Bosons at fillings 2/3, 3/2 and 10 of the lowest Landau level, with V₀ = 1, V₄ = 0.2 and V₆ = 0.1

Spinless bosons on the infinite plane are confined to the lowest Landau level, with ν particles per flux quantum. A pair with relative angular momentum m costs Vₘ, with V₀ = 1, V₄ = 0.2 and V₆ = 0.1, and all others zero. We bound e, the least energy per particle, in this projected model.

Bounds are rounded outwards: lower ones down, and upper ones (the trial states' energies) up. Gaps and percentages come from the printed numbers.

The guiding centres Rⱼ have a structure factor s = ⟨|Σⱼ exp(ik·Rⱼ)|²⟩/N ≥ 0, averaged over angles and without the mean density's peak. Write x = k² and [f] = ∫s f exp(−x/2) dx. A particle has on average aₘ = 2ν − 2(−1)ᵐ + [Lₘ] ≥ 0 partners of relative angular momentum m, with Laguerre's Lₘ(x). The statistics make aₘ = 0 for odd m. With U = L₀ + 0.2L₄ + 0.1L₆ = 13/10 − (7/5)x + (27/20)x² − (7/15)x³ + (17/240)x⁴ − (1/200)x⁵ + (1/7200)x⁶, e = ½ΣVₘaₘ = 1.3ν − 1.3 + [U]/2. Since s ≥ 0, any W ≤ U has [W] ≤ [U]. A certificate is a W whose moment the constraints bound from below. Interval arithmetic proves each inequality for all x > 0.

ν = 2/3. No short certificate was found that gains much.

ν = 3/2.
W = 0.073L₁ − 0.11L₃ + 0.012L₄ − 0.127L₅ = −0.152 + 0.844x − 1.528x²/2 + 1.332x³/6 − 0.623x⁴/24 + 0.127x⁵/120 ≤ U

x | 0.5 | 1 | 2 | 4 | 6.7 | 10 | 14.5
U | 0.883 | 0.849 | 1.149 | 1.016 | −0.040 | 2.856 | 59.32
W | 0.105 | 0.125 | −0.125 | −0.354 | −0.044 | 0.138 | 59.12

So [W] = 0.352 + 0.304ν + 0.012a₄, and e ≥ 0.65 + 0.404 = 1.054.

ν = 10.
W = 0.11L₁ − 0.11L₃ − 0.13L₅ = −0.13 + 0.87x − 1.63x²/2 + 1.41x³/6 − 0.65x⁴/24 + 0.13x⁵/120 ≤ U

x | 0.5 | 1 | 2 | 4 | 6.8 | 10 | 14.7
U | 0.883 | 0.849 | 1.149 | 1.016 | −0.045 | 2.856 | 66.97
W | 0.129 | 0.134 | −0.169 | −0.474 | −0.165 | −0.430 | 61.99

So [W] = 0.26 + 0.26ν, and e ≥ 11.7 + 1.43 = 13.13.

From above, a condensate with one vortex in each cell of area 2π has e = νΣU(G²) exp(−G²/2), over all reciprocal vectors. The triangular lattice's first shells, of six each, have G² = 4π/√3 times 1, 3 and 4, where U = −0.009215, 2038 and 19980. The table sums all shells, unrounded. Laughlin's 1/p state has aₘ = 0 for m < p, so its energy is at most the largest that the constraints then allow.

State | ν = 2/3 | ν = 3/2 | ν = 10
triangular vortex lattice | 1.06 | 2.39 | 15.89
square vortex lattice | 1.05 | 2.36 | 15.69
domains of Laughlin's 1/2 and a vortex lattice | 1.02 (lattice at ν = 3/4) | 2.60 (lattice at ν = 7/4) | –

Optimized lower bounds follow, first from the pair constraints up to a given m, and last with one group of them left out.

Constraints | ν = 2/3 | ν = 3/2 | ν = 10 | Time
m ≤ 6 | 0 | 1.05 | 13.48 | 0.02 s
m ≤ 7 | 0 | 1.05 | 13.48 | 0.02 s
m ≤ 11 | 0.05 | 1.33 | 14.63 | 0.03 s
m ≤ 15 | 0.08 | 1.34 | 14.63 | 0.05 s
m ≤ 19 | 0.08 | 1.35 | 14.63 | 0.07 s
m ≤ 19 without the statistics' zeros | 0 | 0.64 | 11.64 | –
m ≤ 19 without aₘ ≥ 0 | −0.01 | 1.29 | 14.52 | –

With gaps relative to the best trial energy:
At ν = 2/3, 0.08 ≤ e ≤ 1.02 (92%).
At ν = 3/2, 1.35 ≤ e ≤ 2.36 (43%).
At ν = 10, 14.63 ≤ e ≤ 15.69 (6.8%).

The first amplitudes at the relaxations' optima are uncertified, and 0 means under 0.0005.

m | 0 | 2 | 4 | 6
ν = 2/3: aₘ with pair constraints | 0 | 5.28 | 0 | 1.68
ν = 3/2: aₘ with pair constraints | 1.87 | 10.47 | 0 | 8.32
in the best trial state | 3.54 | 8.48 | 3.38 | 4.86
ν = 10: aₘ with pair constraints | 21.86 | 59.36 | 15.65 | 42.89
in the best trial state | 23.61 | 56.53 | 22.56 | 32.42